An angle-dependent inverse-square term in two dimensions

(a) In polar coordinates in two dimensions, let K = −∇² + 4r² + V(θ)/r² with V = 3 − (1/4) cos 2θ (ħ²/2m = 1). Decide whether K is bounded below, and if so enclose its lowest energy E₀.
(b) As in (a), with V = 3 − cos 2θ.
(c) As in (a), with V = 3 − 2 cos 2θ.

Bounds are rounded outwards (lower ones down, upper ones up). Gaps and percentages come from the rounded numbers as printed.

(a) Let Λ be the lowest level of the angular operator H = −d²/dθ² + V. The radial problem has Λ/r², so by Hardy's inequality K is bounded below if Λ > 0, and not if Λ < 0. The ground state of H has no node, so work among states even in θ. With c = cos θ ∈ [−1, 1], V = 13/4 − c²/2.

For real W(θ), integrating ‖ψ′ + Wψ‖² by parts gives H = A†A + U, with A = d/dθ + W and U = V + W′ − W². As A†A ≥ 0, Λ ≥ inf U, and a number lies under U if the difference can be written with no negative term. With W = ac sin θ, U = a²c⁴ + (−a² + 2a − 1/2)c² + 13/4 − a, and inf U is largest near a = 0.246. For W = (c/4) sin θ,
  W′ = c²/2 − 1/4 and W² = c²/16 − c⁴/16
  U = c⁴/16 − c²/16 + 3
  U − 191/64 = c⁴/16 − c²/16 + 1/64 = (1/16)(c² − 1/2)² ≥ 0
so Λ ≥ 191/64 > 2.98437.

Take ψ = 1 + c²/8, so that ψ′ = −(c/4) sin θ. Averaging over the normalized measure, ⟨cⁿ⁺²⟩/⟨cⁿ⟩ = (n + 1)/(n + 2) and odd moments vanish, so ⟨c²⟩ = 1/2, ⟨c⁴⟩ = 3/8 and ⟨c⁶⟩ = 5/16. Then
  norm = ⟨c⁴/64 + c²/4 + 1⟩ = 3/512 + 1/8 + 1 = 579/512
  kinetic = ⟨−c⁴/16 + c²/16⟩ = −3/128 + 1/32 = 1/128
  potential = ⟨−c⁶/128 − 19c⁴/256 + 5c²/16 + 13/4⟩ = −5/2048 − 57/2048 + 5/32 + 13/4 = 3457/1024
and Λ ≤ (1/128 + 3457/1024)/(579/512) = 1155/386 < 2.99223.

So K is bounded below. Its Friedrichs extension has E₀ = 4(1 + √Λ), which increases with Λ: E₀ ≥ 4(1 + √(191/64)) = 4 + √191/2 > 10.91013 and E₀ ≤ 4(1 + √(1155/386)) = 4 + 2√445830/193 < 10.91923.

So 10.91013 ≤ E₀ ≤ 10.91923, a gap of 0.083% of E₀ itself. Numerically (uncertified) E₀ ≈ 10.919192. On the same scale the lower bound misses it by 0.083%, and the upper by 0.00035%.

(b) With c = cos θ ∈ [−1, 1], V = 4 − 2c².

With W = (bc³ + ac) sin θ, U = b²c⁸ + (2ab − b²)c⁶ + (a² − 2ab + 4b)c⁴ + (−a² + 2a − 3b − 2)c² + 4 − a, and inf U is largest near a = 1.08 and b = −0.211. For W = (107c/100 − 41c³/200) sin θ,
  W′ = −41c⁴/50 + 551c²/200 − 107/100 and W² = −1681c⁸/40000 + 19229c⁶/40000 − 3959c⁴/2500 + 11449c²/10000
  U = 1681c⁸/40000 − 19229c⁶/40000 + 1909c⁴/2500 − 3899c²/10000 + 293/100
  U − 573/200 = (1 − c²)[(c² − 2/5)²(10127/25000 − 1681c²/40000) + 92c²/15625 + 117/625000] ≥ 0
so Λ ≥ 573/200 = 2.865.

Take ψ = 1 + 2c²/3, so that ψ′ = −(4c/3) sin θ. Averaging over the normalized measure, ⟨cⁿ⁺²⟩/⟨cⁿ⟩ = (n + 1)/(n + 2) and odd moments vanish, so ⟨c²⟩ = 1/2, ⟨c⁴⟩ = 3/8 and ⟨c⁶⟩ = 5/16. Then
  norm = ⟨4c⁴/9 + 4c²/3 + 1⟩ = 1/6 + 2/3 + 1 = 11/6
  kinetic = ⟨−16c⁴/9 + 16c²/9⟩ = −2/3 + 8/9 = 2/9
  potential = ⟨−8c⁶/9 − 8c⁴/9 + 10c²/3 + 4⟩ = −5/18 − 1/3 + 5/3 + 4 = 91/18
and Λ ≤ (2/9 + 91/18)/(11/6) = 95/33 < 2.8788.

So K is bounded below. Its Friedrichs extension has E₀ = 4(1 + √Λ), which increases with Λ: E₀ ≥ 4(1 + √(573/200)) = 4 + √1146/5 > 10.7705 and E₀ ≤ 4(1 + √(95/33)) = 4 + 4√3135/33 < 10.7868.

So 10.7705 ≤ E₀ ≤ 10.7868, a gap of 0.15% of E₀ itself. Numerically (uncertified) E₀ ≈ 10.78614. On the same scale the lower bound misses it by 0.15%, and the upper by 0.0061%.

(c) With c = cos θ ∈ [−1, 1], V = 5 − 4c².

With W = (bc³ + ac) sin θ, U = b²c⁸ + (2ab − b²)c⁶ + (a² − 2ab + 4b)c⁴ + (−a² + 2a − 3b − 4)c² + 5 − a, and inf U is largest near a = 2.06 and b = −0.563. For W = (2c − c³/2) sin θ,
  W′ = −2c⁴ + 11c²/2 − 2 and W² = −c⁸/4 + 9c⁶/4 − 6c⁴ + 4c²
  U = c⁸/4 − 9c⁶/4 + 4c⁴ − 5c²/2 + 3
  U − 99/40 = c⁸/4 − 9c⁶/4 + 4c⁴ − 5c²/2 + 21/40 = (c² − 1/2)²[(1 − c²)(7/4 − c²/4) + 1/12] + (5/48)(c² − 4/5)² ≥ 0
so Λ ≥ 99/40 = 2.475.

Take ψ = 1 + 3c²/2, so that ψ′ = −3c sin θ. Averaging over the normalized measure, ⟨cⁿ⁺²⟩/⟨cⁿ⟩ = (n + 1)/(n + 2) and odd moments vanish, so ⟨c²⟩ = 1/2, ⟨c⁴⟩ = 3/8 and ⟨c⁶⟩ = 5/16. Then
  norm = ⟨9c⁴/4 + 3c² + 1⟩ = 27/32 + 3/2 + 1 = 107/32
  kinetic = ⟨−9c⁴ + 9c²⟩ = −27/8 + 9/2 = 9/8
  potential = ⟨−9c⁶ − 3c⁴/4 + 11c² + 5⟩ = −45/16 − 9/32 + 11/2 + 5 = 237/32
and Λ ≤ (9/8 + 237/32)/(107/32) = 273/107 < 2.552.

So K is bounded below. Its Friedrichs extension has E₀ = 4(1 + √Λ), which increases with Λ: E₀ ≥ 4(1 + √(99/40)) = 4 + 3√110/5 > 10.292 and E₀ ≤ 4(1 + √(273/107)) = 4 + 4√29211/107 < 10.390.

So 10.292 ≤ E₀ ≤ 10.390, a gap of 0.94% of E₀ itself. Numerically (uncertified) E₀ ≈ 10.3810. On the same scale the lower bound misses it by 0.86%, and the upper by 0.087%.